Where are the electrons of Gd¹³⁺?

Gd¹³⁺ (antimony-like gadolinium) has 51 electrons and a fixed nucleus, with H = Σᵢ(−½∇ᵢ² − 64/rᵢ) + W (continuum, nonrelativistic, atomic units), where W sums 1/rᵢⱼ over 1275 pairs. Let n count the electrons within R of the nucleus. Bound ⟨n⟩ in an exact ground state, of energy E, for R = 0.032, 0.11, 0.35, 0.78 and 1.1 bohr.

Bounds are rounded outwards (lower ones down, upper ones up). The gap and percentages come from the printed numbers.

The Hartree–Fock determinant [Kr] 4d¹⁰ 4f⁵ ⁶H° gives E ≤ −10771. So for any number t, a lower bound L on H + tn gives, in the ground state, t⟨n⟩ ≥ L − E ≥ L + 10771. Smearing the 51 electrons to Gaussians of width s lowers their repulsion, and their difference from a screening charge (charges q shaped like exp(−r²/a²)) has a positive Coulomb energy. Dropping that square gives Onsager's inequality W ≥ Σᵢu(rᵢ) − D, with u(r) = maxₛ[Σq erf(r/√(a² + s²))/r − 1/(√(2π)s)] and D = ΣΣqq′/√(π(a² + a′²)). That leaves independent electrons, whose lowest levels we add up. At t = 0, (q, a) = (1.7, 0.023), (6.2, 0.067), (16.5, 0.18), (26.3, 0.51) gives D ≤ 3728.71 (the unrounded sum of self-energies near 50.1, 229, 603, 541 and cross terms near 168, 174, 98.8, 601, 358, 905). At a few radii, with one term for each Gaussian and the smeared electron's self-energy last, adding the terms as rounded:

r | best s | u(r) | screened charge 64 − ru
0.01 | 0.016 | 66 + 101 + 103 + 58 − 25 = 303 | 61.0
0.03 | 0.021 | 47 + 94 + 102 + 58 − 19 = 282 | 55.5
0.1 | 0.042 | 16.9 + 57.4 + 91.7 + 57.3 − 9.5 = 213.8 | 42.6
0.3 | 0.099 | 5.7 + 20.7 + 52.9 + 51.4 − 4.0 = 126.7 | 26.0
1 | 0.35 | 1.70 + 6.20 + 16.49 + 25.72 − 1.14 = 48.97 | 15.0

Lower bounds on the filled levels of −½∇² − 64/r + u are 1s² −1759.55, 2s² −291.78, 2p⁶ −279.34, 3s² −72.84, 3p⁶ −67.10, 3d¹⁰ −56.15, 4s² −22.19, 4p⁶ −19.86, 4d¹⁰ −15.60, 4f⁵ −10.16, so E ≥ −7258.82 − 3728.71 ≥ −10988. That gap, 217 or 2.0% of the upper bound's size, gets divided by t, so t can't be small, while a large t distorts the atom.

The term tn is a barrier of radius R for t > 0, which bounds the count from below, and a well for t < 0, which bounds it from above. The screening is refitted each time. The table has the best t tried from a round series, and, if that gives information, a smaller and a larger one.

R | t | L | count
0.032 | 500 | −10040 | ≥ 1.4
0.032 | 1000 | −9213 | ≥ 1.5
0.032 | 2000 | −8023 | ≥ 1.3
0.032 | −300 | −11617 | ≤ 2.9
0.032 | −700 | −12537 | ≤ 2.6
0.032 | −1500 | −14777 | ≤ 2.7
0.11 | 100 | −10069 | ≥ 7.0
0.11 | 200 | −9266 | ≥ 7.5
0.11 | 500 | −7767 | ≥ 6.0
0.11 | −70 | −11700 | ≤ 13.3
0.11 | −150 | −12599 | ≤ 12.2
0.11 | −300 | −14583 | ≤ 12.8
0.35 | 30 | −10162 | ≥ 20.3
0.35 | 70 | −9193 | ≥ 22.5
0.35 | 150 | −8077 | ≥ 17.9
0.35 | −20 | −11577 | ≤ 40.3
0.35 | −50 | −12575 | ≤ 36.1
0.35 | −100 | −14614 | ≤ 38.5
0.78 | 15 | −10356 | ≥ 27.6
0.78 | 30 | −9847 | ≥ 30.8
0.78 | 70 | −8695 | ≥ 29.6
0.78 | −700 | −46577 | ≤ 51.2 (no information)
1.1 | 15 | −10291 | ≥ 32.0
1.1 | 30 | −9738 | ≥ 34.4
1.1 | 70 | −8596 | ≥ 31.0
1.1 | −700 | −46676 | ≤ 51.3 (no information)

For the barrier of height 200 and radius 0.11, (q, a) = (1.8, 0.025), (4.4, 0.075), (18, 0.2), (26.6, 0.54) gives D ≤ 3316.92 and, per electron, the lower bounds 1s² −1596.77, 2s² −206.44, 2p⁶ −171.29, 3s² −59.54, 3d¹⁰ −53.32, 3p⁶ −52.36, 4s² −19.39, 4p⁶ −17.07, 4d¹⁰ −14.92, 4f⁵ −11.55, so H + tn ≥ −5948.75 − 3316.92 ≥ −9266. Hence ⟨n⟩ ≥ (−9266 + 10771)/200 ≥ 7.5. Keeping the screening of t = 0 would give only 7.3.

For the well of depth 150 and radius 0.11, (q, a) = (1.8, 0.023), (8.8, 0.073), (15.2, 0.17), (24.7, 0.51) gives D ≤ 4090.49 and, per electron, the lower bounds 1s² −1882.00, 2p⁶ −382.86, 2s² −379.44, 3s² −78.54, 3p⁶ −71.85, 3d¹⁰ −69.06, 4s² −23.61, 4p⁶ −21.11, 4d¹⁰ −18.51, 5s² −10.19, 4f³ −9.80, so H + tn ≥ −8507.58 − 4090.49 ≥ −12599. Hence ⟨n⟩ ≤ (−12599 + 10771)/(−150) ≤ 12.2. Keeping the screening of t = 0 would give only 12.4.

Taking the best rows, and that the count lies between 0 and 51:

R | subshells with ⟨r⟩ < R | determinant's count | certified count | enclosed charge 64 − ⟨n⟩
0.032 | 1s | 2.0 | 1.5 to 2.6 | 61.4 to 62.5
0.11 | 1s 2s 2p | 9.6 | 7.5 to 12.2 | 51.8 to 56.5
0.35 | 1s 2s 2p 3s 3p 3d | 28.2 | 22.5 to 36.1 | 27.9 to 41.5
0.78 | 1s 2s 2p 3s 3p 3d 4s 4p 4d 4f | 46.0 | 30.8 to 51.0 | 13.0 to 33.2
1.1 | 1s 2s 2p 3s 3p 3d 4s 4p 4d 4f | 50.2 | 34.4 to 51.0 | 13.0 to 29.6

The intervals span 55%, 49%, 48%, 44% and 33% of the determinant's counts. On average at most 16.6 electrons lie beyond 1.1 bohr.